Energy bounds for the spin-½ Heisenberg chain with bonds from the substitution A → AB, B → AABA

An infinite chain has spins Sₙ of length ½ (ħ = 1). A bond of type A adds 0.5 Sₙ·Sₙ₊₁ to H, and one of type B adds Sₙ·Sₙ₊₁. The letters are those of the infinite word that A → AB, B → AABA generates. Bound the ground-state energy per site, e.

Bounds are rounded outwards (lower ones down, upper ones up). Gaps come from the printed bounds.

The word begins ABAABAABABAABAABABAABAAB. The letter counts transform by [[1, 3], [1, 1]], with leading eigenvalue 1 + √3, so A and B have frequencies (3 − √3)/2 and (−1 + √3)/2. Counting longer words in the substituted ones gives theirs likewise. Share each term equally among the windows of three spins that hold it. H is the sum of the windows' operators, so e is at least the mean of their lowest levels.

bonds | frequency | operator | lowest level
AA | 2 − √3 | 0.25 S₁·S₂ + 0.25 S₂·S₃ | −0.25
AB | (−1 + √3)/2 | 0.25 S₁·S₂ + 0.5 S₂·S₃ | −(3 + 2√3)/16 ≈ −0.4040
BA | (−1 + √3)/2 | 0.5 S₁·S₂ + 0.25 S₂·S₃ | −(3 + 2√3)/16 ≈ −0.4040

So e ≥ −0.3628.

On four spins equal shares give −0.3794. Shares may depend on the word, if they still add up along the chain. These optimized and rounded ones do better:

bonds | frequency | operator | lowest level
AAB | 2 − √3 | 0.5 S₂·S₃ + 0.5 S₃·S₄ | −0.5
ABA | (−1 + √3)/2 | 0 | 0
BAA | 2 − √3 | 0.5 S₁·S₂ + 0.5 S₂·S₃ | −0.5
BAB | (−5 + 3√3)/2 | 0.5 S₁·S₂ + 0.5 S₂·S₃ + 0.5 S₃·S₄ | −(3 + 2√3)/8 ≈ −0.8080

So e ≥ −0.3472.

On five spins equal shares give −0.3507. These optimized and rounded ones do better:

bonds | frequency | operator | lowest level
AABA | 2 − √3 | 0.05 S₁·S₂ + 0.15 S₂·S₃ + 0.3 S₃·S₄ + 0.1 S₄·S₅ | −0.29082
ABAA | 2 − √3 | 0.1 S₁·S₂ + 0.3 S₂·S₃ + 0.15 S₃·S₄ + 0.05 S₄·S₅ | −0.29082
ABAB | (−5 + 3√3)/2 | 0.1 S₁·S₂ + 0.4 S₂·S₃ + 0.15 S₃·S₄ + 0.1 S₄·S₅ | −(11 + 2√103)/80 ≈ −0.39122
BAAB | 2 − √3 | 0.2 S₁·S₂ + 0.2 S₂·S₃ + 0.2 S₃·S₄ + 0.2 S₄·S₅ | −0.38558
BABA | (−5 + 3√3)/2 | 0.1 S₁·S₂ + 0.15 S₂·S₃ + 0.4 S₃·S₄ + 0.1 S₄·S₅ | −(11 + 2√103)/80 ≈ −0.39122

So e ≥ −0.3360.

From above, cut the chain into blocks in symmetrized ground states, so that cut bonds average to zero. For example, open blocks have ground energies −0.375 for A, −0.750 for B, −1.161 for AAB, −1.000 for ABA and −1.526 for BAB. Optimized cuts give e ≤ −0.274 for blocks of up to 2 spins, −0.310 for 4, −0.315 for 6, −0.3181 for 8, −0.3186 for 10, −0.3196 for 12 and −0.3204 for 14. With up to six, the main blocks are BAABA (51% of the spins), ABAAB (29%) and BAB (20%). After 7 substitutions A and B become blocks of 896 and 1552 spins that tile the chain with the frequencies of A and B. On them, matrix-product states of bond dimension 16 have energies of at most −289.30 and −501.74, so the mean energy over the mean length gives e ≤ −0.3230.

In the optimized lower bounds below, each window may pass to the next any operator on their common spins, which can beat the shares printed above. A gap is the distance to −0.3230, as a fraction of |e| ≈ 0.3230.

spins | words | equal shares | gap | optimized | gap | time
3 | 3 | −0.3628 | 12% | −0.3628 | 12% | 0.1 s
4 | 4 | −0.3794 | 17% | −0.3472 | 7.5% | 0.2 s
5 | 5 | −0.3507 | 8.6% | −0.335 | 3.7% | 0.3 s
6 | 6 | −0.356 | 10% | −0.3316 | 2.7% | 0.6 s
7 | 7 | −0.343 | 6.2% | −0.3277 | 1.5% | 0.9 s
8 | 8 | −0.346 | 7.1% | −0.3274 | 1.4% | 3 s

Hence −0.3274 ≤ e ≤ −0.3230. The lower bound comes from the optimized windows of eight spins in this table, by a separate certificate that is not printed.